Free energy of a sixteen-vertex model on the square lattice

Each edge of the infinite square lattice is empty (0) or carries a bond (1). A vertex has Boltzmann weight 3 with no bond, two bonds at a right angle or four bonds; 2 with one bond; and is otherwise forbidden. Bound κ = lim Z^(1/N), where Z sums these weights on a rectangle of N vertices, with the outgoing edges free. The free energy per vertex is −kT ln κ.

Bounds are rounded outwards (lower ones down, upper ones up), and the gaps between them come from the printed numbers.

Let λₙ and μₙ be the growth factors of Z per row on an open strip and on a cylinder, with rows of n vertices. Building Z column by column instead uses a matrix S that is symmetric, because the weights are mirror symmetric. Rayleigh's principle for S, with half of a strip as trial vector, gives κ^(n−m) ≥ λₙ/λₘ for even m < n, and tr Sⁿ gives κⁿ ≤ μₙ for even n (Calkin–Wilf).

Each growth factor is the top eigenvalue of a transfer matrix T, in which a row stands for the n edges that lead to the next. Rows equivalent under spatial symmetry form one class. Entry (i, j) sums the weights of all rows of class j that can follow one of class i. Rows that are forbidden, or that nothing can follow, are left out.

With no vertices a row is one free edge, so λ₀ = 2.
Strip of 1, on 0, 1: T = [7 8; 8 3], so λ₁ = 5 + 2√17 ≈ 13.246.
Strip of 2, on 00, 01, 11: T = [29 62 34; 31 40 9; 34 18 9] has the characteristic factor x³ − 78x² − 1459x + 19852, so λ₂ ≈ 91.566.
Cylinder of 2, joined both ways round, on 00, 01, 11: T = [17 36 22; 18 22 0; 22 0 9] has the characteristic factor x³ − 48x² − 407x + 13114, so μ₂ ≈ 50.936.
Strip of 3, on 000, 001, 010, 011, 101, 111: T = [115 250 110 250 135 140; 125 165 125 185 30 45; 110 250 12 36 140 27; 125 185 18 45 45 27; 135 60 140 90 0 0; 140 90 27 54 0 27] maps (36, 26, 23, 19, 18, 15) to (22450, 16395, 14345, 11794, 11350, 9432), so 11794/19 ≤ λ₃ ≤ 16395/26. Numerically, λ₃ ≈ 626.06.
Cylinder of 3, on 000, 001, 011, 111: T = [63 186 189 62; 62 138 98 27; 63 98 54 0; 62 81 0 27] maps (53, 37, 27, 22) to (16688, 11632, 8423, 6877), so 8423/27 ≤ μ₃ ≤ 16688/53. Numerically, μ₃ ≈ 313.88.
Strip of 4, on 0000, 0001, 0010, 0011, 0101, 0110, 0111, 1001, 1011, 1111: T = [461 998 908 1022 972 481 1058 541 1098 586; 499 655 997 720 645 529 730 126 303 171; 454 997 541 619 589 90 225 549 676 135; 511 720 619 676 234 135 270 189 261 135; 486 645 589 234 586 90 135 114 171 0; 481 1058 180 270 180 36 108 586 270 81; 529 730 225 270 135 54 135 171 135 81; 541 252 1098 378 228 586 342 36 108 81; 549 303 676 261 171 135 135 54 81 0; 586 342 270 270 0 81 162 81 0 81] maps (39, 28, 26, 21, 18, 19, 15, 21, 15, 12) to (168361, 120697, 111663, 90710, 76484, 81605, 64660, 88357, 62969, 51762), so 62969/15 ≤ λ₄ ≤ 90710/21. Numerically, λ₄ ≈ 4292.3.
Cylinder of 4, on 0000, 0001, 0011, 0101, 0111, 1111: T = [257 1032 1108 504 1152 322; 258 842 684 312 475 54; 277 684 520 72 216 81; 252 624 144 322 108 0; 288 475 216 54 162 0; 322 216 324 0 0 81] maps (20, 13, 10, 8, 7, 6) to (43664, 29091, 22206, 17924, 15661, 12974), so 12974/6 ≤ μ₄ ≤ 17924/8. Numerically, μ₄ ≈ 2221.0.

Each eigenvalue lies between a Rayleigh quotient and the largest ratio (Tv)ᵢ/vᵢ of a positive vector (Collatz–Wielandt), and what follows uses those enclosures unrounded, or the exact values. The table skips some odd n, takes the best m, and gives the least gap so far in ln κ over the estimated entropy, Δ ≈ 0.973 per vertex.
n | m | κ ≥ | κ ≤ | gap/Δ | time
1 | 0 | 6.6231 | – | – | <0.01 s
2 | 0 | 6.7663 | 7.1370 | 5.5% | <0.01 s
3 | 2 | 6.8372 | – | 4.4% | <0.01 s
4 | 2 | 6.8466 | 6.8650 | 0.28% | <0.01 s
5 | 4 | 6.8513 | – | 0.21% | <0.01 s
6 | 4 | 6.8519 | 6.8532 | 0.019% | <0.01 s
8 | 6 | 6.852288 | 6.852370 | 0.0012% | <0.01 s
10 | 8 | 6.8523098 | 6.8523162 | 9.6×10⁻⁵% | 0.01 s
12 | 10 | 6.85231116 | 6.85231170 | 8.1×10⁻⁶% | 0.05 s
14 | 12 | 6.852311254 | 6.852311302 | 7.2×10⁻⁷% | 0.2 s

Parity matters here: λ₂/λ₁ = 6.913 exceeds κ and μ₃^(1/3) = 6.796 is below κ. The trial vector may also weight the states 0, 1 along each side of the strip: (4, 3) lifts √(λ₂/λ₀) from 6.7663 to 6.8480, and (4, 3) lifts √(λ₄/λ₂) from 6.84667 to 6.85214.

Altogether 1.9245860047 ≤ ln κ ≤ 1.9245860118. With all weights raised to the powers 1 ∓ 0.0002, μ₁₄ gives κ ≤ 6.851007677 and κ ≤ 6.853615187. As ln κ is convex in that power, chords to κ ≥ 6.852311254 bound its slope, the mean log weight per vertex: 0.951285 ≤ ⟨ln w⟩ ≤ 0.951365. So the entropy has 0.973221 ≤ ln κ − ⟨ln w⟩ ≤ 0.973302.